Ranking eight arrangements of CH₂⁶⁺ at R = 1 bohr

Two electrons (three for doublets and quartets) move in the continuum around fixed charges Z = 6, 1 and 1. In atomic units Ĥ is the sum of h = −∇²/2 − ΣZ/r for each electron and the Coulomb energies among the electrons and among the centres. With R = 1, the shapes are:
(a) H(1), C and H(2) lie on a line in that order, with spacing R (D∞h)
(b) C, H(1) and H(2) lie on a line in that order, with spacing R (C∞v)
(c) H(1), H(2) and C lie on a line in that order, with spacings R and 3R/2 (C∞v)
(d) H(1), C and H(2) lie on a line in that order, with spacings R and 3R/2 (C∞v)
(e) C, H(1) and H(2) lie on a line in that order, with spacings R and 3R/2 (C∞v)
(f) H(1), H(2) and C lie on a line in that order, with spacings R and 2R (C∞v)
(g) H(1), C and H(2) lie on a line in that order, with spacings R and 2R (C∞v)
(h) C, H(1) and H(2) lie on a line in that order, with spacings R and 2R (C∞v)
How are their lowest singlets, triplets, doublets and quartets ordered?

Bounds are rounded outwards (lower ones down, upper ones up). Widths come from the printed bounds.

Each shape's own Coulomb energy, and certified bounds on its lowest one-electron levels, are:

shape | centres' energy | lower bounds on the levels of h
(a) | 2·6/1 + 1/2 = 12.5 | 1σg −20.002, 1σu −6.873, 2σg −6.438
(b) | 1/1 + 6/1 + 6/2 = 10 | 1σ −19.505, 2σ −6.776, 1π −5.863
(c) | 1/1 + 6/1.5 + 6/2.5 = 7.4 | 1σ −19.089, 2σ −6.024, 1π −5.523
(d) | 6/1 + 6/1.5 + 1/2.5 = 10.4 | 1σ −19.669, 2σ −6.557, 3σ −6.051
(e) | 6/1 + 1/1.5 + 6/2.5 ≈ 9.067 | 1σ −19.413, 2σ −6.577, 1π −5.767
(f) | 1/1 + 6/2 + 6/3 = 6 | 1σ −18.843, 2σ −5.580, 1π −5.314
(g) | 6/1 + 6/2 + 1/3 ≈ 9.333 | 1σ −19.503, 2σ −6.442, 1π −5.839
(h) | 6/1 + 1/2 + 6/3 = 8.5 | 1σ −19.342, 2σ −6.464, 1π −5.701

The electrons' repulsion is positive, so filling those levels gives a lower bound, called bare. Bazley's bound restores part of the repulsion, by the Cauchy–Schwarz inequality 1/r₁₂ ≥ (Q r₁₂ Q)⁻¹ on a set Q of orbital pairs. Correlated Gaussians give the upper bound. If that lies below Bazley's bound ρ on the next level of the same symmetry (or a later one, if several are treated together), their residual, weighted by the inverse kinetic energy, gives a third lower bound (Temple and Lehmann). The lowest singlet has no node and so is totally symmetric, while for other spins the lower bounds are taken over every symmetry and Gaussians are tried in the likeliest. The leading configurations' weights are uncertified. Energies below include the centres' own, unrounded. Each enclosure's width is divided by the difference between the table's highest and lowest upper bounds, and braces group overlapping enclosures.

singlet | lowest found | bare | Bazley | best enclosure | width
(a) | ¹Σg⁺ (1σg)² 99% | −27.504 | −24.191 | [−23.90803446, −23.90802749] | 0.00017%
(b) | ¹Σ⁺ (1σ)² 99% | −29.010 | −25.657 | [−25.4141285, −25.4141130] | 0.00037%
(c) | ¹Σ⁺ (1σ)² 99% | −30.778 | −27.415 | [−27.14132205, −27.14131470] | 0.00018%
(d) | ¹Σ⁺ (1σ)² 99% | −28.938 | −25.615 | [−25.3418154, −25.3417998] | 0.00037%
(e) | ¹Σ⁺ (1σ)² 99% | −29.760 | −26.402 | [−26.1463526, −26.1463393] | 0.00032%
(f) | ¹Σ⁺ (1σ)² 99% | −31.686 | −28.321 | [−28.0735427, −28.0735135] | 0.00070%
(g) | ¹Σ⁺ (1σ)² 99% | −29.673 | −26.315 | [−26.0761242, −26.0761064] | 0.00043%
(h) | ¹Σ⁺ (1σ)² 99% | −30.184 | −26.825 | [−26.5791292, −26.5791191] | 0.00024%

So (f) < (c) < (h) < (e) < (g) < (b) < (d) < (a), with (f) the lowest of these by at least 0.93219145. Of 28 comparisons with the upper bounds, the bare bounds settle 1, Bazley's 26 and the best 28. Without the centres' energy the order is (a) < (d) < (b) < (g) < (e) < (h) < (c) < (f).

triplet | lowest found | bare | Bazley | best enclosure | width
(a) | ³Σu⁺ 1σg 1σu 98% | −14.375 | −13.080 | [−13.063234, −13.062971] | 0.0062%
(b) | ³Σ⁺ 1σ 2σ 97% | −16.281 | −15.117 | [−15.107597, −15.106852] | 0.018%
(c) | ³Σ⁺ 1σ 2σ 95% | −17.713 | −16.626 | [−16.59891, −16.59761] | 0.031%
(d) | ³Σ⁺ 1σ 2σ 96% | −15.826 | −14.585 | [−14.57219, −14.57005] | 0.050%
(e) | ³Σ⁺ 1σ 2σ 97% | −16.924 | −15.739 | [−15.719402, −15.718631] | 0.018%
(f) | ³Σ⁺ 1σ 2σ 92% | −18.423 | −17.323 | [−17.30883, −17.30722] | 0.038%
(g) | ³Σ⁺ 1σ 2σ 97% | −16.612 | −15.386 | [−15.37596, −15.37473] | 0.029%
(h) | ³Σ⁺ 1σ 2σ 97% | −17.306 | −16.112 | [−16.097561, −16.096828] | 0.017%

So (f) < (c) < (h) < (e) < (g) < (b) < (d) < (a), with (f) the lowest of these by at least 0.70831. Of 28 comparisons with the upper bounds, the bare bounds settle 15, Bazley's 28 and the best 28. Without the centres' energy the order is (a) < (b) < (d) < (e) < (g) < (h) < (c) < (f).

doublet | lowest found | bare | Bazley | best enclosure | width
(a) | ²Σu⁺ | −34.377 | −28.541 | [−28.379, −28.2270] | 4.5%
(b) | ²Σ⁺ | −35.786 | −30.174 | [−29.9331, −29.9099] | 0.69%
(c) | ²Σ⁺ | −36.802 | −31.390 | [−31.1371, −31.1012] | 1.1%
(f) | ²Σ⁺ | −37.266 | −31.861 | [−31.6695, −31.5993] | 2.1%
(g) | ²Σ⁺ | −36.115 | −30.361 | [−30.1966, −30.0982] | 2.9%

No doublet was sought for (d), (e) or (h). For the others (f) < (c) < (g) < (b) < (a), with (f) the lowest of these by at least 0.4622. Of 10 comparisons with the upper bounds, the bare bounds settle 0, Bazley's 9 and the best 10. Without the centres' energy the order is (a) < (b) < (g) < (c) < (f).

quartet | lowest found | bare | Bazley | best enclosure | width
(a) | ⁴Σu⁺ | −20.813 | −17.696 | [−17.6835, −17.6666] | 0.56%
(b) | ⁴Π | −22.144 | −18.881 | [−18.881, −18.850] | 1.0%
(c) | ⁴Π | −23.236 | −20.154 | [−20.154, −20.106] | 1.6%
(f) | ⁴Σ⁺ | −23.737 | −20.702 | [−20.702, −20.6745] | 0.91%
(g) | ⁴Σ⁺ | −22.451 | −19.344 | [−19.344, −19.3227] | 0.71%

No quartet was sought for (d), (e) or (h). For the others (f) < (c) < (g) < (b) < (a), with (f) the lowest of these by at least 0.5205. Of 10 comparisons with the upper bounds, the bare bounds settle 0, Bazley's 10 and the best 10. Without the centres' energy the order is (a) < (b) < (g) < (c) < (f).